Bound states of a waveguide link with two leads

· · A → · · ·
· B C · · · ·
· · D E F · ·
· G H I J K L
M N O P · Q ·
↓ · · · · · ·

The lettered columns are 4, 3, 5, 5, 3, 4 and 5 wide, and the rows, from the top, 4, 3, 5, 4 and 3 high. Each arrow continues its row or column to infinity. With hard walls, bound the eigenvalues λₙ of −∇² below the continuum.

Bounds are rounded outwards (lower ones down, upper ones up). Gaps and binding energies come from the printed numbers.

The leads are 4 wide, so the continuum's edge is π²/16 = 0.6168503. Hersch's method gives each shared border its own number p, and adds p∫ψ² over that border to the energy on one side and −p∫ψ² on the other, which changes nothing in total. Each piece then separates into intervals with these Robin coefficients at their ends (∞ at walls), and λ₁ is at least the lowest piece's level. The table gives each interval's two coefficients and its ground state, with rounded constants and coordinates measured within the piece, and adds up the exact levels, each rounded down.

piece | x ends: ground state | y ends: ground state | level ≥
A | (∞, 0.71): sin(0.505x) | (−0.41, ∞): sinh(0.369(4−y)) | 0.254 − 0.137 = 0.117
B | (∞, −0.99): sinh(0.985x) | (∞, ∞): sin(πy/3) | −0.970 + 1.096 = 0.126
C | (0.99, ∞): sin(0.530(5−x)) | (−0.4, 0.41): sinh(0.399(3−y) + 2.1) | 0.280 − 0.160 = 0.120
D | (∞, 0.01): sin(0.320x) | (−0.1, 0.4): sin(0.115(5−y) + 0.28) | 0.102 + 0.013 = 0.115
E | (−0.01, 0.25): cos(0.179x + 0.056) | (−0.04, ∞): sin(0.286(5−y)) | 0.031 + 0.082 = 0.113
F | (−0.25, ∞): sin(0.282(3−x)) | (−0.13, ∞): sin(0.198(5−y)) | 0.079 + 0.039 = 0.118
G | (∞, −0.44): sinh(0.337x) | (0.18, ∞): sin(0.482(4−y)) | −0.114 + 0.232 = 0.118
H | (0.44, −0.02): sin(0.207x + 0.44) | (0.23, 0.1): cos(0.267y − 0.71) | 0.042 + 0.071 = 0.113
I | (0.02, 0.33): sin(0.216(5−x) + 0.58) | (0.33, 0.04): cos(0.263y − 0.90) | 0.046 + 0.068 = 0.114
J | (−0.33, 0.51): sinh(0.304(3−x) + 0.69) | (∞, 0.13): sin(0.461y) | −0.093 + 0.212 = 0.119
K | (−0.51, 0.71): sinh(0.507(4−x) + 0.90) | (0.72, ∞): sin(0.610(4−y)) | −0.258 + 0.371 = 0.113
L | (−0.71, ∞): sinh(0.709(5−x)) | (∞, ∞): sin(πy/4) | −0.503 + 0.616 = 0.113
M | (∞, −0.69): sinh(0.684x) | (0.71, ∞): sin(0.772(3−y)) | −0.469 + 0.595 = 0.126
N | (0.69, −0.25): sinh(0.134x + 0.20) | (∞, −0.18): sin(0.374y) | −0.018 + 0.139 = 0.121
O | (0.25, −0.04): sin(0.153x + 0.55) | (∞, −0.23): sin(0.312y) | 0.023 + 0.097 = 0.120
P | (0.04, ∞): sin(0.338(5−x)) | (∞, −0.33): sin(0.0577y) | 0.114 + 0.003 = 0.117
Q | (∞, ∞): sin(πx/4) | (∞, −0.72): sinh(0.699y) | 0.616 − 0.488 = 0.128

The leads at A and M, with p = −0.71, have π²/16 − 0.71² ≥ 0.112. So λ₁ ≥ 0.112.

Cutting off a lead 1.5 widths down with a Robin wall of coefficient κ leaves a tail that costs at least its threshold minus κ². So λₙ is at least the smaller of that and the cut region's n-th level, which finite elements bound by Lehmann–Goerisch. The same functions, with tails that decay at the rate κ, give upper bounds. Binding is the edge minus the upper bound.

n | κ | lower | upper | binding/edge | gap/binding
1 | 0.7022 | 0.123612 | 0.123614 | 80.0% | 0.00041%
2 | 0.5943 | 0.263499 | 0.263503 | 57.3% | 0.0011%
3 | 0.5479 | 0.316581 | 0.316586 | 48.7% | 0.0017%
4 | 0.4457 | 0.418126 | 0.418133 | 32.2% | 0.0035%
5 | 0.4365 | 0.426190 | 0.426202 | 30.9% | 0.0063%
6 | 0.338 | 0.502508 | 0.502524 | 18.5% | 0.014%
7 | 0.1651 | 0.589562 | 0.589568 | 4.42% | 0.022%

Neumann cuts 0.5 widths down the leads leave level 8 at or above 0.6170, so exactly seven levels lie below the edge. The maps give the trial probabilities in percent (uncertified), with the sign of ψ, or ± where both signs matter.

n = 1, with under 1% in the leads:
 ·  · <1  ·  ·  ·  ·
 · <1 <1  ·  ·  ·  ·
 ·  · 14 21  2  ·  ·
 ·  1 24 29  2 <1 <1
<1 <1  4  3  · <1  ·

n = 2, with under 1% in the leads:
  ·   ·  <1   ·   ·   ·   ·
  ·  <1  <1   ·   ·   ·   ·
  ·   ·  +2 −20  −8   ·   ·
  ·  +5 +30 −12  −7  −1  <1
 <1  +3 +11  ±1   ·  <1   ·

n = 3, with under 1% in the leads:
  ·   ·  +3   ·   ·   ·   ·
  ·  <1 +13   ·   ·   ·   ·
  ·   · +42  +9  −1   ·   ·
  ·  <1  ±5 −13  −3  <1  <1
 <1  <1  −5  −6   ·  <1   ·

n = 4, with 1% in the leads:
  ·   ·  +9   ·   ·   ·   ·
  ·  <1 +10   ·   ·   ·   ·
  ·   ·  ±2 −12  −6   ·   ·
  ·  −7 ±12 +19  −1  <1  <1
 <1  −4  ±5 +12   ·  <1   ·

n = 5, with 2% in the leads:
  ·   · +21   ·   ·   ·   ·
  ·  +1 +23   ·   ·   ·   ·
  ·   ·  ±7  ±6  +4   ·   ·
  ·  +4  ±7  ±5  +7  +4  <1
 <1  +3  +5  <1   ·  +1   ·

n = 6, with 1% in the leads:
  ·   ·  −3   ·   ·   ·   ·
  ·  <1  −1   ·   ·   ·   ·
  ·   ·  +6  −9  ±1   ·   ·
  ·  <1  ±2  ±1 +11 +48  +7
 <1  −1  −1  <1   ·  +8   ·

n = 7, with 13% in the leads:
  ·   · −17   ·   ·   ·   ·
  ·  <1  ±4   ·   ·   ·   ·
  ·   · +18  −8  ±1   ·   ·
  ·  +1  ±5 ±10  +5  −9  −3
 <1  +1  <1  +3   ·  −2   ·